Quantum bond vibrations in a C₁₉H₁₃⁺ skeleton with one four-membered ring and three seven-membered rings

In a Su–Schrieffer–Heeger model without Coulomb terms, 18 π electrons in all, each of spin ½, move on 19 carbon atoms, bonded along 1–2–3–4–5–6–7–8–9–10–11–12–13–14–15–16–17–1, 4–15, 6–12, 8–19–18–9. The one-electron matrix h has −t on each of the 22 bonds, and each t is the coordinate of its own untruncated oscillator, with the potential (t − 1)²/κ and the quantum ω. In units of an unstrained bond's hopping, κ = 1 and ω = 0.2. Enclose the ground energy E, counted from the free oscillators' zero-point energy.

Bounds are rounded outwards (lower ones down, upper ones up), and both terms of a bond's energy are rounded so as to lower it. The tables' gaps come from the printed numbers.

At t = 1, det(x + h) = (x − 1)(x¹⁸ + x¹⁷ − 21x¹⁶ − 21x¹⁵ + 177x¹⁴ + 177x¹³ − 766x¹² − 772x¹¹ + 1800x¹⁰ + 1868x⁹ − 2202x⁸ − 2466x⁷ + 1148x⁶ + 1572x⁵ − 57x⁴ − 333x³ − 41x² + 13x + 2). The occupied Hückel levels are −2.440, −2.238, −1.890, −1.564, −1.474, −1.276, −1.000, −0.529, −0.222, which give −25.266. A Lewis structure that doubles 1–17, 3–4, 5–6, 7–8, 9–10, 11–12, 13–14, 15–16, 18–19, at t = 2, gives E ≤ −9·3 = −27.

At any geometry the electrons' energy is at least −tr|X| − μ, with X = h − μ, and tr|X| ≤ tr(A + XA⁻¹X)/2 for every matrix A > 0. That is quadratic in the t's, so H lies above a set of softened harmonic oscillators. For μ = 0 and a diagonal A, each atom adds −A/2. A bond gains −ct², with c the mean of 1/A on its two atoms, and its ground energy is −c/(1 − κc) + (ω/2)(√(1 − κc) − 1).
A = 2.5, as in McClelland's bound, gives E ≥ −19·1.25 − 22(0.6667 + 0.0226) = −38.9146. Better, take A = 2.4 on the 13 atoms with two bonds and 2.8 on the six atoms with three bonds:
seven bonds of type 2–2: c = 5/12, 1 − κc = 7/12, energy −0.7143 − 0.0237
twelve bonds of type 2–3: c = 65/168, 1 − κc = 103/168, energy −0.6311 − 0.0217
three bonds of type 3–3: c = 5/14, 1 − κc = 9/14, energy −0.5556 − 0.0199
So E ≥ −(13·2.4 + 6·2.8)/2 − 7·0.738 − 12·0.6528 − 3·0.5755 = −38.7261.

From above, relaxing the bonds to t = 1 + κp, with p the bond order, moves the levels to −3.76, −3.46, −2.93, −2.54, −2.34, −2.05, −1.71, −1.14, −0.55, at an elastic cost of 7.938. From the unrounded levels, that determinant gives E ≤ −32.999, and mixing in states with one phonon and one electron–hole pair gives E ≤ −33.182 (30 ms). The unrounded levels' HOMO–LUMO gap goes from 0.393 to 0.995. The tables give upper minus lower bound relative to the upper bound's gain over Hückel, here 7.916. The choice A = |X|, with μ at the Fermi level, makes the inequality exact at one geometry. At the relaxed one its diagonal is 2.08, 2.13, 2.05, 2.38, 2.00, 2.38, 2.10, 2.30, 2.25, 2.14, 2.02, 2.39, 2.10, 2.12, 2.36, 2.05, 2.13, 2.02, 2.00. The first two rows are worked above, and the last bound is a separate certificate with a full matrix A.
A | E ≥ | gap
a number | −38.9146 | 72%
by number of bonds | −38.7261 | 70%
|X| with every t ≈ 1.57 | no bound: the oscillators are unstable | undefined
|X| at the relaxed geometry | no bound: the oscillators are unstable | undefined
optimized (40 ms) | −33.966 | 9.9%

The optimized A leaves frequencies of 0.25 to 0.81 times ω. Against the determinant it loses 0.967, 8.7% of that in the potential's minimum and 91.3% in zero-point energy, while the phonon admixture gains 0.183. Uncertified:
bonds | Hückel p | relaxed t | mean t in the lower bound
1–2 | 0.62 | 1.61 | 1.59
1–17 | 0.64 | 1.66 | 1.64
2–3 | 0.67 | 1.68 | 1.68
3–4 | 0.56 | 1.57 | 1.53
4–5 | 0.53 | 1.46 | 1.53
4–15 | 0.49 | 1.52 | 1.47
5–6 | 0.66 | 1.75 | 1.65
6–7, 14–15 | 0.49 | 1.39 | 1.45
6–12 | 0.42 | 1.37 | 1.42
7–8 | 0.75 | 1.84 | 1.77
8–9 | 0.32 | 1.28 | 1.31
8–19 | 0.42 | 1.30 | 1.31
9–10 | 0.70 | 1.82 | 1.70
9–18 | 0.44 | 1.31 | 1.35
10–11 | 0.58 | 1.45 | 1.56
11–12 | 0.65 | 1.77 | 1.64
12–13 | 0.49 | 1.38 | 1.45
13–14 | 0.76 | 1.85 | 1.77
15–16 | 0.58 | 1.63 | 1.59
16–17 | 0.65 | 1.63 | 1.63
18–19 | 0.71 | 1.87 | 1.80

one change | range of relaxed t | E ≥, relaxed A | E ≥, optimized A | E ≤ | gap
ω = 0.03 | as above | unstable | −33.165 | −33.030 | 1.7%
ω = 0.3 | as above | unstable | −34.394 | −33.259 | 14%
ω = 0.5 | as above | unstable | −35.191 | −33.395 | 22%
ω = 1 | as above | unstable | −36.975 | −33.664 | 39%
κ = 0.1 | 1.03 to 1.08 | −26.169 | −26.164 | −26.052 | 14%
κ = 0.2 | 1.06 to 1.16 | −27.066 | −27.050 | −26.838 | 13%
κ = 0.3 | 1.09 to 1.24 | −27.956 | −27.927 | −27.625 | 13%
κ = 1.2 | 1.32 to 2.06 | unstable | −35.684 | −34.795 | 9.3%
κ = 1.5 | 1.38 to 2.36 | unstable | −38.270 | −37.237 | 8.6%